Local energies of the transverse-field Ising comb

Each cell n ∈ ℤ has two spins ½, with Pauli matrices (Xₙ, Yₙ, Zₙ) and (X′ₙ, Y′ₙ, Z′ₙ), and

H = Σₙ [−ZₙZₙ₊₁ − 0.25 ZₙZ′ₙ − 0.75 (Xₙ + X′ₙ)].

Bound the ground-state energy per cell, e, by Barta's inequality with Jastrow functions.

Bounds are rounded outwards (lower ones down, upper ones and ⟨H⟩ up), but a fraction's decimal after ≈ is rounded to the nearest. Gaps come from the printed bounds.

No off-diagonal element in the z basis is positive. The ground state is then nonnegative, so for any ψ > 0, e is an average of the local energy Hψ/ψ per cell over configurations, and at least its minimum. A pattern lists the sites in the order 1, 1′, 2, … and repeats.

For ψ = 1 the local energy is −2.75 on ↑↑, −2.25 on ↑↓, −2.5 on ↑↑↑↓, −0.5 on ↑↑↓↑ and −31/12 on ↑↑↑↑↑↓, and a search of all patterns finds nothing lower than −2.75.

For ψ = Πₙ u^((1/2) (ZₙZ′ₙ + Z′ₙZₙ₊₁)), lowering Zₙ multiplies ψ by u^(−Z′ₙ₋₁ − Z′ₙ); lowering Z′ₙ, by u^(−Zₙ − Zₙ₊₁) (with the values before the move).

pattern | local energy | at u = 13/12
↑↑ | −1.25 − 1.5u⁻² | −2.5281
↑↓ | −0.75 − 1.5u² | −2.5104
↑↑↑↓ | −1.75 − 0.375(u⁻² + u²) | −2.5096
↑↑↓↑ | 0.25 − 0.375(u⁻² + u²) | −0.5096
↑↑↑↑↑↓ | −19/12 − 0.75u⁻² − 0.25u² | −2.5158

Each piece of the local energy depends on at most three consecutive spins, so a configuration is a path through overlapping words, and the lowest is a cycle. The table shows a few, including the lowest from a search of them all, the pattern ↑↑, so e ≥ −1709/676 ≈ −2.5281.

For ψ = Πₙ u^((1/2) ZₙZ′ₙ) v^((1/2) ZₙZₙ₊₁) w^((1/2) Z′ₙZₙ₊₁), lowering Zₙ multiplies ψ by u^(−Z′ₙ) v^(−Zₙ₋₁ − Zₙ₊₁) w^(−Z′ₙ₋₁); lowering Z′ₙ, by u^(−Zₙ) w^(−Zₙ₊₁).

pattern | local energy | at u = 8/7, v = 5/3, w = 10/9
↑↑ | −1.25 − 0.75(u⁻¹v⁻²w⁻¹ + u⁻¹w⁻¹) | −2.05325
↑↓ | −0.75 − 0.75(uv⁻²w + uw) | −2.0452
↑↑↑↓ | −1 − 0.375(u⁻¹v⁻²w + u⁻¹w⁻¹ + uv⁻²w⁻¹ + uw) | −2.0416
↑↑↓↑ | 1 − 0.375(u⁻¹w + u⁻¹v²w⁻¹ + uw⁻¹ + uv²w) | −1.8934
↑↑↓↓ | 0.75 − 0.75(u⁻¹w + u⁻¹v²w) | −2.0046
↑↑↑↑↑↓ | −13/12 − 0.25(u⁻¹v⁻²w⁻¹ + u⁻¹v⁻²w + uv⁻²w⁻¹ + uw) − 0.5u⁻¹w⁻¹ | −2.0455

With words of five spins, the search finds no cycle below the pattern ↑↑, so e ≥ −2.05325.

A matrix-product state of bond dimension 16 gives e ≤ −1.932. Each row below optimizes one factor for every product of z components of its type and of even degree. Distances count places in the order above. The factors printed above were simplified, so a row of the same type can do better. A gap is the distance to −1.932 as a fraction of |e| ≈ 1.932.

products | factors | e ≥ | gap | some lowest patterns | ⟨H⟩ in ψ | time
pairs, distance ≤ 1 | 2 | −2.521 | 30% | ↑↑, ↑↓ | −1.517 | 0.01 s
pairs, distance ≤ 2 | 4 | −2.032 | 5.2% | ↑↑, ↑↓, ↑↑↑↓ | −1.837 | 0.05 s
pairs, distance ≤ 3 | 6 | −2.032 | 5.2% | ↑↑, ↑↓, ↑↑↑↓ | −1.835 | 0.01 s
pairs, distance ≤ 4 | 8 | −1.987 | 2.8% | ↑↑, ↑↓, ↓↓ | −1.865 | 0.06 s
pairs, distance ≤ 5 | 10 | −1.987 | 2.8% | ↑↑, ↑↓, ↓↓ | −1.865 | 0.04 s
pairs, distance ≤ 6 | 12 | −1.977 | 2.3% | ↑↓, ↑↑↑↓, ↑↑↑↑↑↑↑↓ | not computed | 0.3 s
degree ≤ 4, distance ≤ 3 | 8 | −2.029 | 5.0% | ↑↑, ↑↓, ↓↑ | −1.837 | 0.03 s
degree ≤ 4, distance ≤ 4 | 16 | −1.967 | 1.8% | ↑↑, ↑↓, ↓↑ | −1.880 | 0.2 s

So local energies and that state give −1.967 ≤ e ≤ −1.932. The lower bound comes from the optimized factors of the row “degree ≤ 4, distance ≤ 4”, by a separate certificate that is not printed. For comparison, locally translation-invariant density matrices on seven spins give e ≥ −1.948 (0.4 s), a gap of 0.016, which is 2.2 times narrower than the 0.035 of local energies. Altogether, with those density matrices, −1.948 ≤ e ≤ −1.932.